Energy bounds for the spin-1 Heisenberg chain with Fibonacci bonds

An infinite chain has spins Sₙ of length 1 (ħ = 1). A bond of type A adds Sₙ·Sₙ₊₁ to H, and one of type B adds 0.5 Sₙ·Sₙ₊₁. The letters are those of the infinite word that A → AB, B → A generates. Bound the ground-state energy per site, e.

Bounds are rounded outwards (lower ones down, upper ones up). Gaps come from the printed bounds.

The word begins ABAABABAABAABABAABABAABA. The letter counts transform by [[1, 1], [1, 0]], with leading eigenvalue (1 + √5)/2, so A and B have frequencies (−1 + √5)/2 and (3 − √5)/2. Counting longer words in the substituted ones gives theirs likewise. Share each term equally among the windows of three spins that hold it. H is the sum of the windows' operators, so e is at least the mean of their lowest levels.

bonds | frequency | operator | lowest level
AA | −2 + √5 | 0.5 S₁·S₂ + 0.5 S₂·S₃ | −1.5
AB | (3 − √5)/2 | 0.5 S₁·S₂ + 0.25 S₂·S₃ | −(2 + √7)/4 ≈ −1.1614
BA | (3 − √5)/2 | 0.25 S₁·S₂ + 0.5 S₂·S₃ | −(2 + √7)/4 ≈ −1.1614

So e ≥ −1.2414.

On four spins equal shares give −1.2744. Shares may depend on the word, if they still add up along the chain. These optimized and rounded ones do better:

bonds | frequency | operator | lowest level
AAB | −2 + √5 | 0.5 S₁·S₂ + 0.75 S₂·S₃ + 0.25 S₃·S₄ | −2.25
ABA | (3 − √5)/2 | 0 | 0
BAA | −2 + √5 | 0.25 S₁·S₂ + 0.5 S₂·S₃ + 0.25 S₃·S₄ | −1.5
BAB | (7 − 3√5)/2 | 0.25 S₁·S₂ + S₂·S₃ + 0.25 S₃·S₄ | −(2 + √7)/2 ≈ −2.3229

So e ≥ −1.2242.

On five spins equal shares give −1.2054. These optimized and rounded ones do better:

bonds | frequency | operator | lowest level
AABA | −2 + √5 | 0.35 S₁·S₂ + 0.45 S₂·S₃ + 0.25 S₃·S₄ + 0.15 S₄·S₅ | −1.7362
ABAA | −2 + √5 | 0.15 S₁·S₂ + 0.25 S₂·S₃ + 0.45 S₃·S₄ + 0.35 S₄·S₅ | −1.7362
ABAB | (7 − 3√5)/2 | 0.15 S₁·S₂ + 0.15 S₂·S₃ + 0.35 S₃·S₄ + 0.1 S₄·S₅ | −1.1199
BAAB | −2 + √5 | 0.05 S₂·S₃ + 0.05 S₃·S₄ | −0.15
BABA | (7 − 3√5)/2 | 0.1 S₁·S₂ + 0.35 S₂·S₃ + 0.15 S₃·S₄ + 0.15 S₄·S₅ | −1.1199

So e ≥ −1.1820.

From above, cut the chain into blocks in symmetrized ground states, so that cut bonds average to zero. For example, open blocks have ground energies −2.000 for A, −1.000 for B, −3.792 for AAB, −4.175 for ABA and −3.000 for BAB. Optimized cuts give e ≤ −0.853 for blocks of up to 2 spins, −0.999 for 4, −1.071 for 6, −1.098 for 8 and −1.100 for 10. With up to six, the main blocks are AABAA (54% of the spins), ABAA (28%) and A (18%). After 15 substitutions A and B become blocks of 1597 and 987 spins that tile the chain with the frequencies of A and B. On them, matrix-product states of bond dimension 16 have energies of at most −1836.58 and −1134.15, so the mean energy over the mean length gives e ≤ −1.149.

In the optimized lower bounds below, each window may pass to the next any operator on their common spins, which can beat the shares printed above. A gap is the distance to −1.149, as a fraction of |e| ≈ 1.149.

spins | words | equal shares | gap | optimized | gap | time
3 | 3 | −1.2414 | 8.0% | −1.2414 | 8.0% | 0.09 s
4 | 4 | −1.2744 | 11% | −1.2242 | 6.5% | 0.2 s
5 | 5 | −1.2054 | 4.9% | −1.181 | 2.8% | 0.5 s
6 | 6 | −1.216 | 5.8% | −1.171 | 1.9% | 3 s

Hence −1.171 ≤ e ≤ −1.149. The lower bound comes from the optimized windows of six spins in this table, by a separate certificate that is not printed.